The bottom of a frustrated band on an infinite decorated chain of three sites per cell

The operator cᵢ† puts a particle on site i. H is the sum of h over all shifts of the site numbers by multiples of 3. Enclose the lowest one-particle energy E₀ for
  (a) h = (−2c₁†c₂ + 2c₁†c₅ + 2c₂†c₃ + c₂†c₄ + c₃†c₅ + h.c.) − c₁†c₁ + 2c₃†c₃
  (b) h = (−c₁†c₂ + 2c₁†c₅ − c₂†c₃ − c₂†c₄ + 2c₃†c₅ + h.c.) + c₃†c₃
  (c) h = (c₁†c₂ + c₁†c₅ + c₂†c₃ + 2c₂†c₄ − c₃†c₅ + h.c.) + c₁†c₁ + 2c₃†c₃
  (d) h = (−c₁†c₂ − c₁†c₅ + c₂†c₃ + c₂†c₄ + c₃†c₅ + h.c.)

Bounds, including intermediate ones, are rounded outwards (lower ones down, upper ones up). Percentages come from the rounded numbers as printed.

(a) For amplitudes that gain a phase z = exp(ik) per cell, H becomes
  [−1, −2 + 2z + z⁻¹, 0]
  [−2 + 2z⁻¹ + z, 0, 2 + z⁻¹]
  [0, 2 + z, 2]
Making every hopping negative can only lower E₀, as replacing ψ by |ψ| shows. The least ratio Hψ/ψ of any positive ψ is then a lower bound (Barta). With all hoppings negative and z = 1, (8, 8, 3) goes to (−48, −49, −18), so E₀ ≥ −49/8 ≥ −6.13.

With the true signs, and x = cos k in [−1, 1], the leading minors of H + 5.6 are
  4.6
  −8x² + 12x + 20.76 ≥ 0.76, least at x = −1
  −60.8x² + 72.8x + 134.776 ≥ 1.176, least at x = −1
The last is never negative and the others are positive, so by Sylvester's criterion E₀ ≥ −5.6. But det(H + 5.5) = −60x² + 72x + 125.625 is −6.375 at x = −1, so a level lies below −5.5.

Hence −5.6 ≤ E₀ ≤ −5.5, a gap of 1.7% of the upper bound's depth below the spectrum's mean (at 1/3). Numerically (uncertified) E₀ ≈ −5.5847, so the upper bound has 85% of the slack.

(b) Now H(z) is
  [0, −1 + 2z − z⁻¹, 0]
  [−1 + 2z⁻¹ − z, 0, −1 + 2z⁻¹]
  [0, −1 + 2z, 1]
With all hoppings negative and z = 1, (4, 5, 3) goes to (−20, −25, −12), so E₀ ≥ −5.

With the true signs, the leading minors of H + 3.9 are
  3.9
  8x² + 2x + 5.21 ≥ 5.085, least at x = −0.125
  39.2x² + 25.4x + 6.029 ≥ 1.9144, least at x ≈ −0.324
So E₀ ≥ −3.9. But det(H + 3.8) = 38.4x² + 24.8x + 2.312 is −1.672 at x = −0.3, so a level lies below −3.8.

Hence −3.9 ≤ E₀ ≤ −3.8, a gap of 2.4% of the upper bound's depth below the spectrum's mean (at 1/3). Numerically E₀ ≈ −3.8478, so the lower bound has 52% of the slack.

(c) Now H(z) is
  [1, 1 + z + 2z⁻¹, 0]
  [1 + z⁻¹ + 2z, 0, 1 − z⁻¹]
  [0, 1 − z, 2]
With all hoppings negative and z = 1, (4, 5, 2) goes to (−16, −20, −6), so E₀ ≥ −4.

With the true signs, the leading minors of H + 3.6 are
  4.6
  −8x² − 6x + 14.56 ≥ 0.56, least at x = 1
  −44.8x² − 24.4x + 72.336 ≥ 3.136, least at x = 1
So E₀ ≥ −3.6. But det(H + 3.5) = −44x² − 24x + 66.625 is −1.375 at x = 1, so a level lies below −3.5.

Hence −3.6 ≤ E₀ ≤ −3.5, a gap of 2.2% of the upper bound's depth below the spectrum's mean (at 1). Numerically E₀ ≈ −3.5311, so the lower bound has 69% of the slack.

(d) Now H(z) is
  [0, −1 − z + z⁻¹, 0]
  [−1 − z⁻¹ + z, 0, 1 + z⁻¹]
  [0, 1 + z, 0]
With all hoppings negative and z = 1, (6, 7, 4) goes to (−21, −26, −14), so E₀ ≥ −26/7 ≥ −3.72.

With the true signs, the leading minors of H + 2.7 are
  2.7
  4x² + 2.29 ≥ 2.29, least at x = 0
  10.8x² − 5.4x + 0.783 ≥ 0.108, least at x = 0.25
So E₀ ≥ −2.7. But det(H + 2.6) = 10.4x² − 5.2x − 0.624 is −1.248 at x = 0.2, so a level lies below −2.6.

Hence −2.7 ≤ E₀ ≤ −2.6, a gap of 3.8% of the upper bound's depth below the spectrum's mean (at 0). Numerically E₀ ≈ −2.6926, so the upper bound has 93% of the slack.